Casimir bounds for a Heisenberg magnet on an open chain of eight sites

Site i has spin sᵢ and spin vector Sᵢ (ħ = 1). Enclose the lowest eigenvalue E₀ of
  (a) H = S₁·S₂ + 4S₂·S₃ + 2S₃·S₄ + 2S₄·S₅ + 2S₅·S₆ + 4S₆·S₇ + S₇·S₈, with all spins 1/2
  (b) H = 2S₁·S₂ + 2S₂·S₃ + 3S₃·S₄ + S₄·S₅ + 3S₅·S₆ + 2S₆·S₇ + S₇·S₈, with all spins 1/2
  (c) H = 2S₁·S₂ − S₂·S₃ + 2S₃·S₄ + 2S₄·S₅ + 2S₅·S₆ − S₆·S₇ + 2S₇·S₈, with spin 1 on sites 1, 4, 5 and 8; 1/2 on sites 2, 3, 6 and 7

Bounds are rounded outwards (lower ones down, upper ones up). Percentages come from the rounded numbers as printed.

(a) Giving each term its own lowest eigenvalue, E₀ ≥ −12. Larger blocks can do better, and the addition of angular momenta solves some of them.

If the spins of two groups of sites add up to p ≥ q, the scalar product of their spin vectors is at least −q(p + 1). Allowing stars (a site with some of its neighbours), write H as the sum of the left sides in
  S₂·S₃ ≥ −(1/2)·(3/2) = −3/4
  2S₄·S₅ ≥ −2·(1/2)·(3/2) = −3/2
  S₆·S₇ ≥ −3/4
  S₂·(S₁ + S₃) ≥ −(1/2)·2 = −1
  2S₃·(S₂ + S₄) ≥ −2·(1/2)·2 = −2
  2S₆·(S₅ + S₇) ≥ −2
  S₇·(S₆ + S₈) ≥ −1
The shared terms add up: 1 + 1 + 2 = 4 for S₂·S₃; 1 + 2 + 1 = 4 for S₆·S₇. So E₀ ≥ −9.

For an upper bound, take 4a − b − c, where a = (1,8)(2,3)(4,5)(6,7), b = (1,8)(2,3)(4,7)(5,6), c = (1,8)(2,5)(3,4)(6,7) are products of singlets (↑↓ − ↓↑)/√2. Between two of them, Sᵢ·Sⱼ is −3/4 or 3/4 times the overlap if their bonds link i to j in an odd or even number of steps, and otherwise 0. So
  ⟨a|H|a⟩ = (3/4)(−4 − 2 − 4) = −15/2
  ⟨a|b⟩ = −1/2, ⟨a|H|b⟩ = (−3/8)(−4 − 2 − 2 − 4) = 9/2
  ⟨a|c⟩ = −1/2, ⟨a|H|c⟩ = (−3/8)(−4 − 2 − 2 − 4) = 9/2
  ⟨b|H|b⟩ = (3/4)(−4 − 2) = −9/2
  ⟨b|c⟩ = 1/4, ⟨b|H|c⟩ = (3/16)(−4 − 2 − 2 − 2 − 4) = −21/8
  ⟨c|H|c⟩ = (3/4)(−2 − 4) = −9/2
and ⟨H⟩ = [16·(−15/2) − 8·(9/2) − 8·(9/2) − 9/2 + 2·(−21/8) − 9/2]/[16 − 8·(−1/2) − 8·(−1/2) + 1 + 2·(1/4) + 1] = −825/106 ≤ −7.7830.

Hence −9 ≤ E₀ ≤ −7.7830, a gap of 16% of the trial energy's depth below the spectrum's mean (at 0). Numerically (uncertified) E₀ ≈ −7.9549, so the lower bound has 86% of the slack.

(b) Term by term, E₀ ≥ −21/2.

Allowing stars, write H as the sum of the left sides in
  2S₁·S₂ ≥ −3/2
  S₃·S₄ ≥ −3/4
  S₇·S₈ ≥ −3/4
  2S₃·(S₂ + S₄) ≥ −2
  S₅·(S₄ + S₆) ≥ −1
  2S₆·(S₅ + S₇) ≥ −2
Here 1 + 2 = 3 for S₃·S₄, S₅·S₆. So E₀ ≥ −8.

For an upper bound, take 3a − b − c, where a = (1,2)(3,4)(5,6)(7,8), b = (1,2)(3,4)(5,8)(6,7), c = (1,4)(2,3)(5,6)(7,8). So
  ⟨a|H|a⟩ = (3/4)(−2 − 3 − 3 − 1) = −27/4
  ⟨a|b⟩ = −1/2, ⟨a|H|b⟩ = (−3/8)(−2 − 3 − 3 − 2 − 1) = 33/8
  ⟨a|c⟩ = −1/2, ⟨a|H|c⟩ = (−3/8)(−2 − 2 − 3 − 3 − 1) = 33/8
  ⟨b|H|b⟩ = (3/4)(−2 − 3 − 2) = −21/4
  ⟨b|c⟩ = 1/4, ⟨b|H|c⟩ = (3/16)(−2 − 2 − 3 − 3 − 2 − 1) = −39/16
  ⟨c|H|c⟩ = (3/4)(−2 − 3 − 1) = −9/2
and ⟨H⟩ = [9·(−27/4) − 6·(33/8) − 6·(33/8) − 21/4 + 2·(−39/16) − 9/2]/[9 − 6·(−1/2) − 6·(−1/2) + 1 + 2·(1/4) + 1] = −999/140 ≤ −7.1357.

Hence −8 ≤ E₀ ≤ −7.1357, a gap of 12% of the trial energy's depth below the spectrum's mean (at 0). Numerically E₀ ≈ −7.2019, so the lower bound has 92% of the slack.

(c) Term by term, E₀ ≥ −25/2.

Allowing stars, write H as the sum of the left sides in
  −S₂·S₃ ≥ −1/4
  −S₆·S₇ ≥ −1/4
  2S₁·S₂ ≥ −2
  2S₅·S₆ ≥ −2
  2S₇·S₈ ≥ −2
  2S₄·(S₃ + S₅) ≥ −2·1·(5/2) = −5
So E₀ ≥ −23/2 = −11.5.

For an upper bound, take the state with
  S₁ and S₂ coupled to spin 1/2 up, with scalar product −1 and ⟨S₁ᶻ⟩ = 2/3, ⟨S₂ᶻ⟩ = −1/6
  S₃ + S₅ (spin 3/2) and S₄ + S₆ (spin 3/2) coupled to spin 0, with scalar product −15/4
  S₇ and S₈ coupled to spin 1/2 up, with scalar product −1 and ⟨S₇ᶻ⟩ = −1/6, ⟨S₈ᶻ⟩ = 2/3
The moments follow from a rule: if spins p and q are coupled to total spin S with Sᶻ = S, the first has the mean z component [S(S+1) + p(p+1) − q(q+1)]/(2S + 2). In a group of sites at its largest spin p, Sᵢ acts as sᵢ/p times the group's spin, and an inner bond gives sᵢsⱼ. A bond between separate factors of the state gives ⟨Sᵢᶻ⟩⟨Sⱼᶻ⟩. This gives ⟨H⟩ = 2·(−1) + 2·(−5/6) + 2·(−5/3) + 2·(−5/6) + 2·(−1) = −32/3 ≤ −10.6666.

Hence −11.5 ≤ E₀ ≤ −10.6666, a gap of 7.8% of the trial energy's depth below the spectrum's mean (at 0). Numerically E₀ ≈ −10.9131, so the lower bound has 70% of the slack.